Stretching zero-point energy of cyclopropyl mercaptan

Consider the 6 bonds to hydrogen of cyclopropyl mercaptan (SMILES SC1CC1), with the dihedral H–C–S–H near 75°, leaving out all other motion: 1 is C–H (1.095 Å, a = 1.96 Å⁻¹); 2 is C–H (1.094 Å, a = 1.93 Å⁻¹); 3 is C–H (1.093 Å, a = 1.93 Å⁻¹); 4 is C–H (1.094 Å, a = 1.93 Å⁻¹); 5 is C–H (1.094 Å, a = 1.93 Å⁻¹); 6 is S–H (1.355 Å, a = 1.76 Å⁻¹). With Δrᵢ a bond's extension and aᵢ its Morse parameter, let xᵢ = aᵢΔrᵢ ∈ ℝ, pᵢ = −i∂/∂xᵢ and yᵢ = 1 − exp(−xᵢ). Wilson's kinetic matrix and B3LYP/def2-SVP force constants, rounded and without couplings under 0.4%, give symmetric matrices g and f. In cm⁻¹, H = p·gp + y·fy, with

p·gp = 69.7p₁² + 67.5(p₂² + p₃² + p₄² + p₅²) + 53.4p₆² − 4.4p₂p₃ − 4.3p₄p₅,
y·fy = 35700y₁² + 37300y₂² + 37600y₃² + 37500y₄² + 37400y₅² + 32800y₆².

Bound its lowest eigenvalue E. All claims are about this model, not about experiment.

Bounds, including any figure marked "at least", are rounded outwards (lower ones down, upper ones up); within lower bounds, ε and d·η/2 are rounded up, and the bonds' energies down. The percentages below come from the printed numbers.

Uncoupled, each bond would be a Morse oscillator with energy √(gᵢᵢfᵢᵢ) − gᵢᵢ/4, in all 1560.0065 + 1569.8669 + 1576.2352 + 1574.1153 + 1571.9925 + 1310.1000 = 9162.3164. Since |2gᵢⱼpᵢpⱼ| ≤ ε(gᵢᵢpᵢ² + gⱼⱼpⱼ²) for ε = |gᵢⱼ|/√(gᵢᵢgⱼⱼ), and likewise for f, paying for the cross terms leaves the shares (1, 0.967, 0.967, 0.968, 0.968, 1) of the gᵢᵢ and (1, 1, 1, 1, 1, 1) of the fᵢᵢ. So E ≥ 1560 + 1544.02 + 1550.28 + 1548.99 + 1546.9 + 1310.1 = 9060.29, and with one quantum in bond 6 the next level is at least 11600.39.

Completing a square with any vector field F(x) gives p·gp ≥ div F − F·g⁻¹F. Take F = N(y − η) for a matrix N with diagonal d, so that div F = Σdᵢ(1 − yᵢ), and put η = f⁻¹d/2. What remains is a quadratic form, and

E ≥ tr N − d·η/2 whenever f − Nᵀg⁻¹N ⪰ 0.

For N = diag(1577.4, 1560.6, 1567, 1565.5, 1563.3, 1323.4) that matrix has the pivots 1.42, 1180, 0.150, 1160, 0.275, 2.48, and E ≥ 9157.2 − 96.10. The choice N = √(gf) makes the matrix vanish. Its trace is half the sum of the harmonic frequencies 2646.9, 3127.2, 3128.8, 3154.9, 3230.1, 3231.6, which before their rounding is at least 9259.7656. It has d = (1577.43, 1586.53, 1592.90, 1590.79, 1588.67, 1323.45) and η = (0.0221, 0.0213, 0.0212, 0.0212, 0.0212, 0.0202), whose unrounded values give d·η/2 ≤ 98.2575.

From above, take the product of exp(−bᵢ(1 − mᵢ)xᵢ + bᵢyᵢ), with b = (22.63, 23.51, 23.6, 23.57, 23.54, 24.78) and means ⟨y⟩ = m = (0.0221, 0.0213, 0.0212, 0.0212, 0.0212, 0.0202). Its energy is 4531.919 (kinetic) + 4532.093 (variances) + 98.305 (m·fm). Ritz's method multiplies it by polynomials in y. Each distance below is to the best opposite bound, 9161.514008 or 9161.514010, relative to the anharmonic correction 98.2575.

method | bound | distance | time
N diagonal | ≥ 9061.10 | 102% | 20 ms
N on bonds that meet (10 entries) | ≥ 9161.5081 | 0.0060% | 20 ms
N full (36 entries) | ≥ 9161.5081 | 0.0060% | 7 ms
degree 0 (1 function) | ≤ 9162.32 | 0.82% | 30 ms
degree 2 (28 functions) | ≤ 9161.526 | 0.012% | 30 ms
degree 4 (210 functions) | ≤ 9161.514020 | 1.2×10⁻⁵% | 50 ms
degree 6 (924 functions) | ≤ 9161.514010 | 2.0×10⁻⁶% | 60 ms

Temple's inequality, with the variance 0.0007409 at degree 6 and the next level's bound 11600.39, gives E ≥ 9161.514008. That beats the full N. So 9161.514008 ≤ E ≤ 9161.514010 for cyclopropyl mercaptan, and the uncoupled value is too high by at least 0.80.

Forcing some entries of N to zero, and maximizing its trace again, shows what the 5 kinds of pair with the largest |NᵢⱼNⱼᵢ| are worth; the loss is the fall in the lower bound. Couplings are relative to the geometric mean of the diagonal, and the correlation of the y's is the Ritz state's.

pairs | bonds | in g | in f | correlation | loss
(2,3) | C–H, C–H | −0.033 | 0 | −0.016 | 51
(4,5) | C–H, C–H | −0.032 | 0 | −0.016 | 50
(1,2) | C–H, C–H | 0 | 0 | 0.000 | <0.3
(1,3) | C–H, C–H | 0 | 0 | 0.000 | <0.3
(1,4) | C–H, C–H | 0 | 0 | 0.000 | <0.3

For other masses, recalculate the full N, and the Ritz value at degree 6 with b and m adapted to the new g. A deuteron on bond 1 makes g₁₁ = 37.6 and 8750.6870 ≤ E ≤ 8750.6929. A deuteron on bond 2 makes g₂₂ = 36.37 and 8747.0425 ≤ E ≤ 8747.0495. A deuteron on bond 3 makes g₃₃ = 36.37 and 8745.3484 ≤ E ≤ 8745.3554. A deuteron on bond 4 makes g₄₄ = 36.37 and 8745.9231 ≤ E ≤ 8745.9300. A deuteron on bond 5 makes g₅₅ = 36.37 and 8746.4878 ≤ E ≤ 8746.4947. A deuteron on bond 6 makes g₆₆ = 27.51 and 8794.4400 ≤ E ≤ 8794.4460. In this model deuterium therefore prefers bond 3 (C–H), by at least 0.56 cm⁻¹.

Gaps and ratios use the printed bounds unless stated. Intermediate decimals and uncertified values are each rounded from full precision. The final lower bound is from Temple's inequality.